Cutting a 15-site piece of the square lattice into fragments: lower bounds in the Hubbard model

The sites, with one orbital each, lie on a square grid:

 1   2   3       4   5
 6   7   8   9  10  11
        12  13
        14  15

The 19 nearest-neighbour bonds are 1–2–3, 4–5, 6–7–8–9–10–11, 12–13, 14–15, 1–6, 2–7, 3–8, 4–10, 5–11, 8–12, 9–13, 12–14 and 13–15. The Hamiltonian is H = −t Σ hᵢⱼ + U Σ nᵢ↑nᵢ↓, where hᵢⱼ = Σσ (c†ᵢσ cⱼσ + h.c.) hops along a bond. Here t = 1 and U = 3, so energies are in units of t.

We bound E₀, the lowest energy of this finite lattice model with 14 electrons, using interacting pieces of at most six sites.

Bounds are rounded outwards (lower ones down, upper ones up, after a tiny safety margin that can shift even round values), unless marked “about”. Gaps and percentages come from the printed numbers.

From above, the best determinant found, which breaks spin symmetry with |n↑ − n↓| up to 0.70, gives −10.708 and a matrix-product state of bond dimension 200 gives E₀ ≤ −11.970, with a hopping energy of −16.8. For a lower bound, put xᵢ = nᵢ − 1 and qᵢ = xᵢ²/2. Since Σxᵢ = −1, the on-site terms equal 3Σqᵢ − 1.5, and any multiple μ(Σxᵢ + 1) can be subtracted. If H is cut into pieces, E₀ is at least the sum of their lowest eigenvalues, each taken over all electron numbers N and spins S (Anderson's bound).

Start with the bonds. Each term is shared equally among those of the 19 pieces that contain it. Here μ = −2.4, which leaves a constant of 0.9. Like pieces share a row.

piece | how many | N, S | energy ≥
−h₁₂ + 1.5q₁ + q₂ + 1.2x₁ + 0.8x₂ | 7 | 2, 0 | −1.492
−h₁₆ + 1.5(q₁ + q₆) + 1.2(x₁ + x₆) | 4 | 1, 1/2 | −1.451
−h₂₇ + q₂ + q₇ + 0.8(x₂ + x₇) | 4 | 2, 0 | −1.562
−h₃₈ + 1.5q₃ + 0.75q₈ + 1.2x₃ + 0.6x₈ | 1 | 2, 0 | −1.565
−h₇₈ + q₇ + 0.75q₈ + 0.8x₇ + 0.6x₈ | 3 | 2, 0 | −1.617

So E₀ ≥ 0.9 − 7×1.492 − 4×1.451 − 4×1.562 − 1.565 − 3×1.617 = −28.012. The pieces' ground states disagree: ⟨q₁⟩ is 0.181 in {1, 2} but 0.250 in {1, 6} (the symmetry-averaged trial state has 0.157). Moving a little of a term to the piece where it contributes the higher energy raises the sum.

The next table tunes the shares, then adds a free-electron piece that spans the whole graph (its minimum is −Σ|one-electron levels|), and then lets overlapping pieces trade terms Sᵢ·Sⱼ, xᵢxⱼ and longer hops that cancel in the sum. Each entry has its own tuned μ. A linking piece is a bond that those rings miss, with its neighbours if that makes at most six.

pieces | how many | sites in each | equal | tuned | free piece | trades | gap/hopping energy | seconds
bonds | 19 | 2 | −27.85 | −27.67 | −17.28 | −17.28 | 32% | 1.7
stars (a site and its neighbours) | 15 | 3–5 | −17.42 | −15.99 | −15.24 | −14.99 | 18% | 3.4
connected triples | 32 | 3 | −19.98 | −19.15 | −16.04 | −15.80 | 23% | 8.6
squares with linking pieces | 6 | 4–6 | −14.99 | −14.47 | −14.11 | −13.98 | 12% | 6.1
connected sets of four | 50 | 4 | −19.28 | −14.12 | −14.00 | −13.69 | 10% | 68
fused squares (joined in pairs where they share a bond) with linking pieces | 4 | 4–6 | −13.61 | −13.23 | −13.15 | −12.91 | 5.6% | 11

For the fused squares with linking pieces, the three steps remove 23%, 5% and 15% of the equal shares' gap. The connected sets of four end above the squares with linking pieces, although the latter have up to six sites. Without the free piece, the tuned bonds and connected triples do worse than simply dropping U, which gives about −18.96.

Here is a whole certificate on the fused squares with linking pieces, with the shares from the column “free piece” rounded. Here μ = −0.8, which leaves a constant of −0.7. A piece's slack is its mean in the trial state less its bound.

piece | copies | N, S | energy ≥ | slack
−(h₁₂ + h₁₆ + h₆₇) − 0.95(h₂₃ + h₂₇) − 0.7(h₃₈ + h₇₈) + 3(q₁ + q₂ + q₃ + q₆ + q₇) + 1.6q₈ + 0.8(x₁ + x₂ + x₃ + x₆ + x₇) + 0.45x₈ | 1 | 6, 0 | −3.799 | 0.162
−(h₄₅ + h₅,₁₁) − 0.65(h₄,₁₀ + h₁₀,₁₁) + 2.65(q₄ + q₁₁) + 3q₅ + 0.5q₁₀ + 0.7(x₄ + x₁₁) + 0.8x₅ + 0.2x₁₀ | 1 | 4, 0 | −2.133 | 0.107
−0.3(h₄,₁₀ + h₈₉ + h₁₀,₁₁) − 0.9h₉,₁₀ − 0.4h₉,₁₃ + 0.35(q₄ + q₁₁) + 0.1q₈ + 2.2q₉ + 2.5q₁₀ + 0.25q₁₃ + 0.1(x₄ + x₁₁ + x₁₃) + 0.5x₉ + 0.6x₁₀ | 1 | 5, 1/2 | −1.541 | 0.363
−0.4h₈₉ − 0.65h₈,₁₂ − 0.5h₉,₁₃ − 0.95(h₁₂,₁₃ + h₁₂,₁₄ + h₁₃,₁₅) − h₁₄,₁₅ + 1.3q₈ + 0.8q₉ + 3(q₁₂ + q₁₄ + q₁₅) + 2.75q₁₃ + 0.35x₈ + 0.3x₉ + 0.8(x₁₂ + x₁₄ + x₁₅) + 0.7x₁₃ | 1 | 5, 1/2 | −3.248 | 0.321
−0.05(h₂₃ + h₂₇ + h₄,₁₀ + h₁₀,₁₁ + h₁₂,₁₃ + h₁₂,₁₄ + h₁₃,₁₅) − 0.3(h₃₈ + h₇₈ + h₈₉) − 0.35h₈,₁₂ − 0.1(h₉,₁₀ + h₉,₁₃) | 1 | free | −1.807 | 0.304

So E₀ ≥ −0.7 − 3.799 − 2.133 − 1.541 − 3.248 − 1.807 = −13.228. The slacks add up to 1.257, which is this certificate's gap up to rounding, and 29% of that lies in the piece on {4, 8, 9, 10, 11, 13}. The best entry in the table of all the cuts gives −12.91 ≤ E₀ ≤ −11.970.